Proving Temple's hypothesis for ¹Σ⁺, ³Σ⁺ and ³Π in FLi¹⁰⁺ at R = 1.25 bohr

Two electrons move in the continuum around fixed nuclei: F and Li are a distance R apart, where R = 1.25. In atomic units Ĥ = h₁ + h₂ + 1/r₁₂, with h = −∇²/2 − 9/r_F − 3/r_Li. Energies omit the nuclear repulsion, 27/1.25 = 21.6. The point group is C∞v, of whose rotations about the z axis only multiples of 45° are used to sort the states. In each of the sectors ¹Σ⁺ (totally symmetric), ³Σ⁺ and ³Π (transforming like x), the levels are E₀ ≤ E₁ ≤ …, with each multiplet counted once. How much repulsion must a bound on E₁ keep for Temple's inequality to bound E₀?

Bounds are rounded outwards (lower ones and ρ down, upper ones up). Gaps and widths come from the printed numbers, and the gaps are rounded up.

For a normalized ψ of K symmetrized correlated Gaussians, λ = ⟨Ĥ⟩ is an upper bound and r = (Ĥ − λ)ψ is the residual. If λ < ρ ≤ E₁, then (Ĥ − E₀)(Ĥ − ρ) ≥ 0, which gives Temple's E₀ ≥ λ − ‖r‖²/(ρ − λ). Even with half its kinetic energy, h is certified to stay above −90. So with T the electrons' kinetic energy and any s > 0, Ĥ + c ≥ (T + s)/2 for c = 180 + s/2. Dividing the product by Ĥ + c discounts the residual's short wavelengths, and gives the weighted bound E₀ ≥ λ − μ(ρ + c)/(ρ − λ) for a certified μ ≥ 2⟨r|(T + s)⁻¹|r⟩. Both norms are rounded up far enough to cover the rounding of λ.

The states of h below −4.65 are counted by the eigenvalues above 1 of its Birman–Schwinger kernel. Expanding that in 1300 Sturmians, with a bound on the rest, shows that eigenvalue number 19 is at most 0.966, so there are only 18: 8×σ + 4×π + δ. Gaussian orbitals |i⟩ approximate those, and 3×π + 6×σ + δ more, marked °, allow for correlation. Bounds on their residuals prove h ≥ Σ eᵢ|i⟩⟨i| − 4.65(1 − P), where P projects on all 32. These are the main ones used below, with their radius about the centre of charge, their mean inverse distance from each kind of centre (which shows where they sit) and their e:

orbital | √⟨r²⟩ | ⟨1/r_F⟩ | ⟨1/r_Li⟩ | e
1σ | 0.366 | 9.00 | 0.80 | −42.908
2σ | 0.636 | 1.89 | 1.54 | −13.670
1π | 0.662 | 2.26 | 0.79 | −12.448
3σ | 0.851 | 2.29 | 0.63 | −12.004
4σ | 0.95 | 1.30 | 2.80 | −10.726
2π | 1.1 | 1.05 | 1.09 | −7.342
5σ | 1.3 | 1.01 | 0.80 | −6.638
3π | 1.4 | 1.06 | 0.56 | −6.112
6σ | 1.6 | 1.06 | 0.46 | −5.841
4π | 1.5 | 0.79 | 0.90 | −4.816
5π° | 1.2 | 1.78 | 0.66 | −3.070
9σ° | 1.1 | 2.01 | 0.98 | −2.580
10σ° | 1.3 | 2.00 | 0.60 | −2.121
6π° | 0.76 | 2.63 | 0.80 | −0.677
13σ° | 0.48 | 6.78 | 0.88 | 17.132
7π° | 0.47 | 6.39 | 0.79 | 19.786
14σ° | 0.46 | 14.36 | 0.79 | 30.334

Without repulsion a configuration has its bare energy, the sum of its e. A state with an electron outside P is only known to lie above −42.908 − 4.65 = −47.558, a ceiling on every bound from these orbitals. Bazley's projection restores part of the repulsion: by Cauchy–Schwarz, 1/r₁₂ is at least the operator that is (Q r₁₂ Q)⁻¹ on a set Q of configurations and 0 elsewhere, so that replacement lowers every level. A bound is set either by an eigenvalue of the matrix inside Q or by something left outside. Q starts from the lowest two configurations. Each later step adds the lowest one outside if that holds the bound down, and otherwise the one that gains most at that step. The first few give a certificate: with their bare energies D on a diagonal and a rounded matrix M ≥ Q r₁₂ Q, completing squares in D + M⁻¹ − x leaves as many negative ones as there are eigenvalues below x. That is done with the exact M⁻¹ and shown rounded, without terms under 0.0005, and rounding M and x can leave it a little below the table's row for the same configurations. The conclusions use each table's last row, and not these short certificates. Each table also shows how far below λ the two bounds on E₀ fall with that ρ, rounded up.

¹Σ⁺ has 14·15/2 (σ⊗σ) + 7·8/2 (π⊗π) + 2·3/2 (δ⊗δ) = 136 configurations. With K = 64 (3.3 s), λ = −80.3348209, ‖r‖² = 41.6, s = 50, c = 205 and μ = 1.03×10⁻⁵.

added to Q | its bare energy | ρ set by | ρ | ρ − λ | Temple gap | weighted gap
nothing |  | 1σ 2σ | −56.58 | 23.7548209 | 1.76 | 0.0000644
(1σ)² | −42.908 − 42.908 = −85.816 | 1σ 2σ | −56.58 | 23.7548209 | 1.76 | 0.0000644
1σ 2σ | −42.908 − 13.670 = −56.578 | Q's matrix | −55.23 | 25.1048209 | 1.66 | 0.0000615
1σ 4σ | −42.908 − 10.726 = −53.634 | Q's matrix | −55.13 | 25.2048209 | 1.66 | 0.0000613
1σ 5σ | −42.908 − 6.638 = −49.546 | Q's matrix | −55.11 | 25.2248209 | 1.65 | 0.0000613
1σ 9σ° | −42.908 − 2.580 = −45.488 | Q's matrix | −55.08 | 25.2548209 | 1.65 | 0.0000612
1σ 13σ° | −42.908 + 17.132 = −25.776 | Q's matrix | −55.06 | 25.2748209 | 1.65 | 0.0000612
all 136 |  | Q's matrix | −54.96 | 25.3748209 | 1.64 | 0.0000610

Dropping the repulsion already gives ρ > λ. For the first three, with x = −55.131:

rows of M | rows of M⁻¹, to four decimals | diagonal of D + M⁻¹ − x
0.244  −0.041  −0.025 | 4.1647  0.2925  0.1674 | −26.5203
−0.041  0.745  −0.282 | 0.2925  1.5049  0.3872 | 0.0579
−0.025  −0.282  1.115 | 0.1674  0.3872  0.9985 | 2.4955

The quadratic form is about −26.520(v₁ − 0.011v₂ − 0.006v₃)² + 2.497(v₃ + 0.156v₂)² + 0.0005v₂². Outside Q nothing is below 1σ 3σ at −54.912, so E₁ ≥ −55.131, against the table's −55.13.

³Σ⁺ has 14·13/2 (σ⊗σ) + 7·6/2 (π⊗π) + 2·1/2 (δ⊗δ) = 113 configurations. With K = 256 (29 s), λ = −55.05657, ‖r‖² = 30.3, s = 50, c = 205 and μ = 2.73×10⁻⁵.

added to Q | its bare energy | ρ set by | ρ | ρ − λ | Temple gap | weighted gap
nothing |  | 1σ 3σ | −54.92 | 0.13657 | 222 | 0.03001
1σ 2σ | −42.908 − 13.670 = −56.578 | 1σ 3σ | −54.92 | 0.13657 | 222 | 0.03001
1σ 3σ | −42.908 − 12.004 = −54.912 | 1σ 4σ | −53.64 | 1.41657 | 21.4 | 0.00292
1σ 4σ | −42.908 − 10.726 = −53.634 | Q's matrix | −53.36 | 1.69657 | 17.9 | 0.00245
1σ 6σ | −42.908 − 5.841 = −48.749 | Q's matrix | −53.31 | 1.74657 | 17.4 | 0.00238
1σ 10σ° | −42.908 − 2.121 = −45.029 | Q's matrix | −53.23 | 1.82657 | 16.6 | 0.00227
1σ 14σ° | −42.908 + 30.334 = −12.574 | Q's matrix | −53.21 | 1.84657 | 16.5 | 0.00225
all 113 |  | Q's matrix | −53.14 | 1.91657 | 15.9 | 0.00217

Dropping the repulsion already gives ρ > λ. For the first three, with x = −53.356:

rows of M | rows of M⁻¹, to four decimals | diagonal of D + M⁻¹ − x
0.762  −0.040  −0.270 | 1.4413  0.1034  0.3486 | −1.7807
−0.040  0.645  −0.026 | 0.1034  1.5593  0.0609 | 0.0033
−0.270  −0.026  1.124 | 0.3486  0.0609  0.9748 | 0.6968

The quadratic form is about −1.781(v₁ − 0.058v₂ − 0.196v₃)² + 0.765(v₃ + 0.106v₂)² + 0.0007v₂². Outside Q nothing is below 1σ 5σ at −49.546, so E₁ ≥ −53.356.

³Π has 14·7 (σ⊗π) + 7·2 (π⊗δ) = 112 configurations. With K = 128 (16 s), λ = −53.38113, ‖r‖² = 37.3, s = 50, c = 205 and μ = 6.21×10⁻⁵. This ψ also reaches ³Φ, which Bazley's bound puts above −47.558.

added to Q | its bare energy | ρ set by | ρ | ρ − λ | Temple gap | weighted gap
nothing |  | 1σ 2π | −50.250 | 3.13113 | 12.0 | 0.00307
1σ 1π | −42.908 − 12.448 = −55.356 | 1σ 2π | −50.250 | 3.13113 | 12.0 | 0.00307
1σ 2π | −42.908 − 7.342 = −50.250 | Q's matrix | −49.377 | 4.00413 | 9.32 | 0.00242
1σ 5π° | −42.908 − 3.070 = −45.978 | Q's matrix | −49.350 | 4.03113 | 9.26 | 0.00240
1σ 4π | −42.908 − 4.816 = −47.724 | Q's matrix | −49.323 | 4.05813 | 9.20 | 0.00239
1σ 6π° | −42.908 − 0.677 = −43.585 | Q's matrix | −49.299 | 4.08213 | 9.14 | 0.00237
1σ 7π° | −42.908 + 19.786 = −23.122 | Q's matrix | −49.294 | 4.08713 | 9.13 | 0.00237
all 112 |  | Q's matrix | −49.280 | 4.10113 | 9.10 | 0.00236

Dropping the repulsion already gives ρ > λ. For the first three, with x = −49.351:

rows of M | rows of M⁻¹, to four decimals | diagonal of D + M⁻¹ − x
0.596  −0.113  −0.106 | 1.7574  0.2035  0.2301 | −4.2476
−0.113  1.175  −0.176 | 0.2035  0.8985  0.1862 | −0.0005
−0.106  −0.176  0.965 | 0.2301  0.1862  1.0955 | 4.4685

The quadratic form is about 4.469(v₃ + 0.052v₁ + 0.042v₂)² − 4.259(v₁ − 0.046v₂)² + 0.0006v₂². Outside Q nothing is below 1σ 3π at −49.020, so E₁ ≥ −49.351, against the table's −49.350.

Below, E₀ is enclosed by λ and the smallest gap. Separate Ritz calculations bound E₁ from above. The width of E₀'s enclosure is given relative to the ionization energy (the ion's ground energy, from a separate trial function, less this level's upper bound: −42.901 + 80.334 = 37.433 for ¹Σ⁺, −42.901 + 55.056 = 12.155 for ³Σ⁺, −42.901 + 53.381 = 10.480 for ³Π).

sector | leading configurations of E₀ → E₁ (uncertified) | E₀ | width | E₁ | E₁ − E₀
¹Σ⁺ | (1σ)² (over 99%) → 1σ 2σ (93%) | [−80.3348819, −80.3348209] | 0.00016% | [−54.96, −54.906] | [25.374, 25.429]
³Σ⁺ | 1σ 2σ (96%) → 1σ 3σ (96%) | [−55.05874, −55.05657] | 0.018% | [−53.14, −53.107] | [1.916, 1.952]
³Π | 1σ 1π (99%) → 1σ 2π (98%) | [−53.38349, −53.38113] | 0.023% | [−49.28, −49.228] | [4.101, 4.156]

The second Ritz value of ψ's Gaussians, −53.055 in ¹Σ⁺, −53.105 in ³Σ⁺ and −49.171 in ³Π, is above E₁ and would be a false ρ. The lowest triplet is ³Σ⁺, as the same methods give ³Π ≥ −53.38349, ³Δ ≥ −48.424 and at least −47.558 in every other sector.